A lower bound worked in full for the cyanide ion (CN⁻), (4e, 4o)

The bond length is set to 1.18 Å. H is the Coulomb Hamiltonian of 4 electrons in the 4 natural orbitals of a ¹A₁ CASSCF/def2-TZVP solution, with 5 inner orbitals (5 a₁) kept full.

Orbitals (C2v labels; main atomic weights):
1 (b₁), 2 (b₂): π; N 2p 59%, C 2p 40%
3 (b₁), 4 (b₂): π*; C 2p 57%, N 2p 41%

With E_pq = Σ_σ a†_pσ a_qσ, and leaving out the constant energy of the nuclei and inner orbitals, H = Σ h_pq E_pq + ½ Σ (pq|rs)(E_pq E_rs − δ_qr E_ps). The integrals below, rounded to whole millihartrees (mEh), define this finite model, whose lower bounds say nothing about the continuum. Those not related to them by permutation symmetry are zero.
h₁₁ = −1628, h₂₂ = −1628, h₃₃ = −1232, h₄₄ = −1232, h₁₃ = −178, h₂₄ = 178
(11|11) = 517, (22|22) = 517, (33|33) = 562, (44|44) = 562, (11|22) = 475, (11|33) = 523, (11|44) = 485, (22|33) = 485, (22|44) = 523, (33|44) = 517
(12|12) = 21, (13|13) = 151, (14|14) = 15, (23|23) = 15, (24|24) = 151, (34|34) = 22
(11|13) = 65, (11|24) = −57, (12|14) = −4, (12|23) = 4, (12|34) = −19, (13|22) = 57, (13|24) = −122, (13|33) = 52, (13|44) = 47, (14|23) = −15, (14|34) = 3, (22|24) = −65, (23|34) = −3, (24|33) = −47, (24|44) = −52

Enclose its lowest singlet energy E by a trial state and a certificate short enough to check.

Energy bounds are rounded outwards (lower ones down, upper ones up), and floors on eigenvalues and the certificate's constant are rounded down. Gaps come from the printed energies.

The determinant Φ with occupations |2200⟩ has E₀ = 2h₁₁ + 2h₂₂ + (11|11) + (22|22) + 4(11|22) − 2(12|12) = −3620. These orthogonal functions have its spin:
E₃₁E₄₂Φ, with squared norm 4 and coupling to Φ 4(13|24) − 2(14|23) = −458
E₃₁²Φ/2, with coupling to Φ (13|13) = 151, lies −2h₁₁ + 2h₃₃ − (11|11) + (33|33) − 4(11|22) + 4(22|33) + 2(12|12) − 2(23|23) = 889 above it
E₄₂²Φ/2, with coupling to Φ (24|24) = 151
E₃₁²E₄₂²Φ/4, with coupling to Φ 0
On Φ and these, H − E₀ has the lower triangle [0; −458, 4694; 151, −450, 889; 151, −450, 0, 889; 0, −458, 151, 151, 1840]. The coefficients 1, 0.07, −0.13, −0.13, 0.04 give E ≤ −3620 − 75.9728/1.055 ≤ −3692.01. Full CI, which is numerically exact, gives E ≤ −3694.136, so the correlation energy E₀ − E is 74.136 mEh.

On 4 electrons, H is a sum over pairs of K = (h + h′)/3 + v, where h and h′ act on the pair's two electrons and v is their repulsion. A singlet has on average 3 singlet and 3 triplet pairs. Each costs at least K's lowest eigenvalue for its spin (the D condition). The normalized pair 11 has 2×(−1628)/3 + 517 = −568.3, and 12 has (−1628 − 1628)/3 + 475 ± 21. Here are K's blocks, as rounded lower triangles, each with a floor on its eigenvalues that was proved by exact elimination.
Singlet 11, 13, 22, 24, 33, 44: [−568.3; 8.0, −279.3; 21.0, 5.7, −568.3; −5.7, −34.0, −8.0, −279.3; 151.0, −10.4, 15.0, −4.2, −259.3; 15.0, 4.2, 151.0, 10.4, 22.0, −259.3] ≥ −641.0
Singlet 12, 14, 23, 34: [−589.3; −1.7, −453.3; 1.7, −141.0, −453.3; −137.0, −9.3, 9.3, −282.3] ≥ −641.8
Triplet 12, 14, 23, 34: [−631.3; 6.3, −483.3; 6.3, 103.0, −483.3; −107.0, −15.3, −15.3, −326.3] ≥ −665.2
Triplet 13, 24: [−581.3; −4.0, −581.3] ≥ −585.4
So E ≥ −3×641.8 − 3×665.2 = −3921.0, a gap of 306% of the correlation energy.

Holes give the Q condition. The full shell has the Fock elements F₁₁ = −1628 + 517 + 2×475 − 21 + 2×523 − 151 + 2×485 − 15 = 1668, F₂₂ = −1628 + 517 + 2×475 − 21 + 2×485 − 15 + 2×523 − 151 = 1668, F₃₃ = −1232 + 562 + 2×523 − 151 + 2×485 − 15 + 2×517 − 22 = 2192, F₄₄ = −1232 + 562 + 2×485 − 15 + 2×523 − 151 + 2×517 − 22 = 2192, F₁₃ = 140 and F₂₄ = −140, and the energy tr(h + F) = 2000. Its 4 holes have −F for h and the same repulsion, and form 3 singlet and 3 triplet pairs.
Singlet 11, 13, 22, 24, 33, 44: [−595.0; 25.9, −612.7; 21.0, 5.7, −595.0; −5.7, −34.0, −25.9, −612.7; 151.0, 7.5, 15.0, −4.2, −899.3; 15.0, 4.2, 151.0, −7.5, 22.0, −899.3] ≥ −973.2
Singlet 12, 14, 23, 34: [−616.0; −14.3, −786.7; 14.3, −141.0, −786.7; −137.0, 3.3, −3.3, −922.3] ≥ −974.7
Triplet 12, 14, 23, 34: [−658.0; −6.3, −816.7; −6.3, 103.0, −816.7; −107.0, −2.7, −2.7, −966.3] ≥ −1000.0
Triplet 13, 24: [−914.7; −4.0, −914.7] ≥ −918.7
So E ≥ 2000 − 3×974.7 − 3×1000.0 = −3924.1, a gap of 310%.

Subtracting squares first does better. Let γ_pq = ⟨E_pq⟩ and Γ_pq,rs = Σ_στ ⟨a†_pσ a†_qτ a_sτ a_rσ⟩ = Γ_qp,sr = Γ_rs,pq in a real state, so that ⟨H⟩ = Σ h_pq γ_pq + ½ Σ (pr|qs) Γ_pq,rs. ‖B‖² is ⟨B†B⟩ summed over any spin components, P†_pq = a†_p↑a†_q↓ + a†_q↑a†_p↓ (one term if p = q), and σ_pq = a†_p σ a_q with Pauli's matrices.
s₁ = ‖E₁₃ − 0.92E₂₄ − 0.28E₄₂ + 0.27E₃₁‖² = 0.0729γ₁₁ + 0.0784γ₂₂ + γ₃₃ + 0.8464γ₄₄ + 1.0729Γ₁₃,₃₁ + 0.9248Γ₂₄,₄₂ + 0.54Γ₁₁,₃₃ − 1.0568Γ₁₂,₃₄ − 1.9912Γ₁₄,₃₂ + 0.5152Γ₂₂,₄₄
s₂ = ‖P†₂₂ + 0.8P†₁₁ + 0.19P†₄₄ + 0.15P†₃₃‖² = 1.6986 − 0.64γ₁₁ − γ₂₂ − 0.0225γ₃₃ − 0.0361γ₄₄ + 0.32Γ₁₁,₁₁ + 0.5Γ₂₂,₂₂ + 0.01125Γ₃₃,₃₃ + 0.01805Γ₄₄,₄₄ + 0.8Γ₁₁,₂₂ + 0.12Γ₁₁,₃₃ + 0.152Γ₁₁,₄₄ + 0.15Γ₂₂,₃₃ + 0.19Γ₂₂,₄₄ + 0.0285Γ₃₃,₄₄
s₃ = ‖P†₂₄ − 0.83P†₂₂ − 0.3P†₁₃‖² = 2.8689 − 0.09γ₁₁ − 1.6889γ₂₂ − 0.09γ₃₃ − γ₄₄ + 1.66γ₂₄ + 0.09Γ₁₃,₁₃ + 0.09Γ₁₃,₃₁ + 0.34445Γ₂₂,₂₂ + Γ₂₄,₂₄ + Γ₂₄,₄₂ + 0.498Γ₁₃,₂₂ − 0.6Γ₁₃,₂₄ − 0.6Γ₁₃,₄₂ − 1.66Γ₂₂,₂₄
s₄ = ‖σ₁₃ − 0.6σ₁₁ − 0.14σ₃₁‖² = 1.1388γ₁₁ + 3γ₃₃ − 3.6γ₁₃ − 1.08Γ₁₁,₁₁ − 2.0392Γ₁₃,₁₃ − 1.0196Γ₁₃,₃₁ + 3.096Γ₁₁,₁₃ + 0.84Γ₁₁,₃₃
s₅ = ‖P†₂₃ + 0.43P†₁₄ − 0.07P†₁₂‖² = 2.3796 − 0.1898γ₁₁ − 1.0049γ₂₂ − γ₃₃ − 0.1849γ₄₄ + 0.14γ₁₃ + 0.0602γ₂₄ + 0.0049Γ₁₂,₁₂ + 0.0049Γ₁₂,₂₁ + 0.1849Γ₁₄,₁₄ + 0.1849Γ₁₄,₄₁ + Γ₂₃,₂₃ + Γ₂₃,₃₂ − 0.0602Γ₁₂,₁₄ − 0.14Γ₁₂,₂₃ − 0.14Γ₁₂,₃₂ − 0.0602Γ₁₂,₄₁ + 0.86Γ₁₄,₂₃ + 0.86Γ₁₄,₃₂
s₆ = ‖E₂₄ + 0.93E₁₃ + 0.03E₄₂ − 0.01E₃₁‖² = 0.0001γ₁₁ + 0.0009γ₂₂ + 0.8649γ₃₃ + γ₄₄ + 0.865Γ₁₃,₃₁ + 1.0009Γ₂₄,₄₂ − 0.0186Γ₁₁,₃₃ + 0.0358Γ₁₂,₃₄ + 1.8594Γ₁₄,₃₂ + 0.06Γ₂₂,₄₄
s₇ = ‖P†₁₁ − 0.8P†₂₂ + 0.12P†₃₃ − 0.1P†₄₄‖² = 1.6644 − γ₁₁ − 0.64γ₂₂ − 0.0144γ₃₃ − 0.01γ₄₄ + 0.5Γ₁₁,₁₁ + 0.32Γ₂₂,₂₂ + 0.0072Γ₃₃,₃₃ + 0.005Γ₄₄,₄₄ − 0.8Γ₁₁,₂₂ + 0.12Γ₁₁,₃₃ − 0.1Γ₁₁,₄₄ − 0.096Γ₂₂,₃₃ + 0.08Γ₂₂,₄₄ − 0.012Γ₃₃,₄₄
s₈ = ‖P†₁₂ − 0.16P†₃₄ + 0.11P†₂₃ − 0.11P†₁₄‖² = 2.0996 − 1.0121γ₁₁ − 1.0121γ₂₂ − 0.0377γ₃₃ − 0.0377γ₄₄ − 0.2552γ₁₃ + 0.2552γ₂₄ + Γ₁₂,₁₂ + Γ₁₂,₂₁ + 0.0121Γ₁₄,₁₄ + 0.0121Γ₁₄,₄₁ + 0.0121Γ₂₃,₂₃ + 0.0121Γ₂₃,₃₂ + 0.0256Γ₃₄,₃₄ + 0.0256Γ₃₄,₄₃ − 0.22Γ₁₂,₁₄ + 0.22Γ₁₂,₂₃ + 0.22Γ₁₂,₃₂ − 0.32Γ₁₂,₃₄ − 0.22Γ₁₂,₄₁ − 0.32Γ₁₂,₄₃ − 0.0242Γ₁₄,₂₃ − 0.0242Γ₁₄,₃₂ + 0.0352Γ₁₄,₃₄ + 0.0352Γ₁₄,₄₃ − 0.0352Γ₂₃,₃₄ − 0.0352Γ₂₃,₄₃
s₉ = ‖E₂₃ − 0.48E₁₄‖² = γ₃₃ + 0.2304γ₄₄ + 0.2304Γ₁₄,₄₁ + Γ₂₃,₃₂ − 0.96Γ₁₃,₄₂
s₁₀ = ‖E₁₄ + 0.35E₃₄ − 0.07E₂₁‖² = 0.0049γ₁₁ + 1.1225γ₄₄ + 0.0049Γ₁₂,₂₁ + Γ₁₄,₄₁ + 0.1225Γ₃₄,₄₃ − 0.14Γ₁₁,₂₄ − 0.049Γ₁₃,₂₄ + 0.7Γ₁₄,₄₃

In ⟨H⟩ − 204s₁ − 86s₂ − 14s₃ − 7.7s₄ − 16.9s₅ − 53s₆ − 62s₇ − 49s₈ − 50.3s₉ − 52.1s₁₀, these coefficients change:
constant: −1.6986×86 − 2.8689×14 − 2.3796×16.9 − 1.6644×62 − 2.0996×49 ≥ −432.54
γ₁₁: −1628 − 0.0729×204 + 0.64×86 + 0.09×14 − 1.1388×7.7 + 0.1898×16.9 − 0.0001×53 + 62 + 1.0121×49 − 0.0049×52.1 ≈ −1480.8
γ₂₂: −1628 − 0.0784×204 + 86 + 1.6889×14 + 1.0049×16.9 − 0.0009×53 + 0.64×62 + 1.0121×49 ≈ −1428.14
γ₃₃: −1232 − 204 + 0.0225×86 + 0.09×14 − 3×7.7 + 16.9 − 0.8649×53 + 0.0144×62 + 0.0377×49 − 50.3 ≈ −1532.4
γ₄₄: −1232 − 0.8464×204 + 0.0361×86 + 14 + 0.1849×16.9 − 53 + 0.01×62 + 0.0377×49 − 0.2304×50.3 − 1.1225×52.1 ≈ −1505.04
γ₁₃: −356 + 3.6×7.7 − 0.14×16.9 + 0.2552×49 ≈ −318.14
γ₂₄: 356 − 1.66×14 − 0.0602×16.9 − 0.2552×49 ≈ 319.24
Γ₁₁,₁₁: 258.5 − 0.32×86 + 1.08×7.7 − 0.5×62 ≈ 208.3
Γ₁₂,₁₂: 475 − 0.0049×16.9 − 49 ≈ 425.92
Γ₁₂,₂₁: 21 − 0.0049×16.9 − 49 − 0.0049×52.1 ≈ −28.34
Γ₁₃,₁₃: 523 − 0.09×14 + 2.0392×7.7 ≈ 537.44
Γ₁₃,₃₁: 151 − 1.0729×204 − 0.09×14 + 1.0196×7.7 − 0.865×53 ≈ −107.13
Γ₁₄,₁₄: 485 − 0.1849×16.9 − 0.0121×49 ≈ 481.28
Γ₁₄,₄₁: 15 − 0.1849×16.9 − 0.0121×49 − 0.2304×50.3 − 52.1 ≈ −52.41
Γ₂₂,₂₂: 258.5 − 0.5×86 − 0.34445×14 − 0.32×62 ≈ 190.84
Γ₂₃,₂₃: 485 − 16.9 − 0.0121×49 ≈ 467.51
Γ₂₃,₃₂: 15 − 16.9 − 0.0121×49 − 50.3 ≈ −52.79
Γ₂₄,₂₄: 523 − 14 = 509
Γ₂₄,₄₂: 151 − 0.9248×204 − 14 − 1.0009×53 ≈ −104.71
Γ₃₃,₃₃: 281 − 0.01125×86 − 0.0072×62 ≈ 279.59
Γ₃₄,₃₄: 517 − 0.0256×49 ≈ 515.75
Γ₃₄,₄₃: 22 − 0.0256×49 − 0.1225×52.1 ≈ 14.36
Γ₄₄,₄₄: 281 − 0.01805×86 − 0.005×62 ≈ 279.14
Γ₁₁,₁₃: 130 − 3.096×7.7 ≈ 106.16
Γ₁₁,₂₂: 21 − 0.8×86 + 0.8×62 = 1.8
Γ₁₁,₂₄: −8 + 0.14×52.1 ≈ −0.71
Γ₁₁,₃₃: 151 − 0.54×204 − 0.12×86 − 0.84×7.7 + 0.0186×53 − 0.12×62 ≈ 17.6
Γ₁₁,₄₄: 15 − 0.152×86 + 0.1×62 ≈ 8.13
Γ₁₂,₁₄: −114 + 0.0602×16.9 + 0.22×49 ≈ −102.2
Γ₁₂,₂₃: 8 + 0.14×16.9 − 0.22×49 ≈ −0.41
Γ₁₂,₃₂: 114 + 0.14×16.9 − 0.22×49 ≈ 105.59
Γ₁₂,₃₄: −244 + 1.0568×204 − 0.0358×53 + 0.32×49 ≈ −14.63
Γ₁₂,₄₁: −8 + 0.0602×16.9 + 0.22×49 ≈ 3.8
Γ₁₂,₄₃: −30 + 0.32×49 = −14.32
Γ₁₃,₂₂: 8 − 0.498×14 ≈ 1.03
Γ₁₃,₂₄: −38 + 0.6×14 + 0.049×52.1 ≈ −27.05
Γ₁₃,₄₂: −30 + 0.6×14 + 0.96×50.3 ≈ 26.69
Γ₁₄,₂₃: −38 − 0.86×16.9 + 0.0242×49 ≈ −51.35
Γ₁₄,₃₂: −244 + 1.9912×204 − 0.86×16.9 − 1.8594×53 + 0.0242×49 ≈ 50.31
Γ₁₄,₃₄: 94 − 0.0352×49 ≈ 92.28
Γ₁₄,₄₃: 6 − 0.0352×49 − 0.7×52.1 ≈ −32.19
Γ₂₂,₂₄: −130 + 1.66×14 = −106.76
Γ₂₂,₃₃: 15 − 0.15×86 + 0.096×62 ≈ 8.05
Γ₂₂,₄₄: 151 − 0.5152×204 − 0.19×86 − 0.06×53 − 0.08×62 ≈ 21.42
Γ₂₃,₃₄: −6 + 0.0352×49 ≈ −4.28
Γ₂₃,₄₃: −94 + 0.0352×49 ≈ −92.28
Γ₃₃,₄₄: 22 − 0.0285×86 + 0.012×62 ≈ 20.29
Sharing each, unrounded, among its equal moments gives new integrals, and a new K.
Singlet 11, 13, 22, 24, 33, 44: [−570.61; 0.08, −574.09; 1.80, 0.73, −570.42; −0.50, −0.18, −0.25, −573.43; 17.60, −1.45, 8.05, −4.24, −462.43; 8.13, 4.24, 21.42, 1.71, 20.29, −445.08] ≥ −574.44
Singlet 12, 14, 23, 34: [−572.07; 4.00, −566.40; −0.44, −0.52, −572.13; −14.48, −22.98, 4.93, −482.37] ≥ −574.44
Triplet 12, 14, 23, 34: [−515.39; 0.21, −461.59; 0.02, −50.83, −466.55; −0.16, 9.21, −9.21, −511.10] ≥ −515.45
Triplet 13, 24: [−359.83; −26.87, −364.02] ≥ −388.88
So E ≥ −432.54 − 3×574.44 − 3×515.45 = −3702.21, a gap of 11%, and with the short trial state −3702.21 ≤ E ≤ −3692.01.

What each square buys, with the weights optimized afresh each time:
square | E ≥ with those up to it | E ≥ with all but it
s₁ | −3752.4 | −3898
s₂ | −3728.1 | −3745.7
s₃ | −3723.8 | −3713.3
s₄ | −3719.4 | −3716.9
s₅ | −3715.5 | −3706.6
s₆ | −3715.1 | −3707.5
s₇ | −3714.6 | −3715.1
s₈ | −3707.3 | −3714.6
s₉ | −3705.0 | −3706.0
s₁₀ | −3701.1 | −3705.0

A semidefinite program over all squares of aa, a†a† and a†a (DQG) certifies −3696.40 (a gap of 3.1%, in 0.04 s). Adding T1 and T2′, the sums of two squares of cubic operators whose three-electron terms cancel, gives −3694.798 (a gap of 0.89%, in 0.1 s).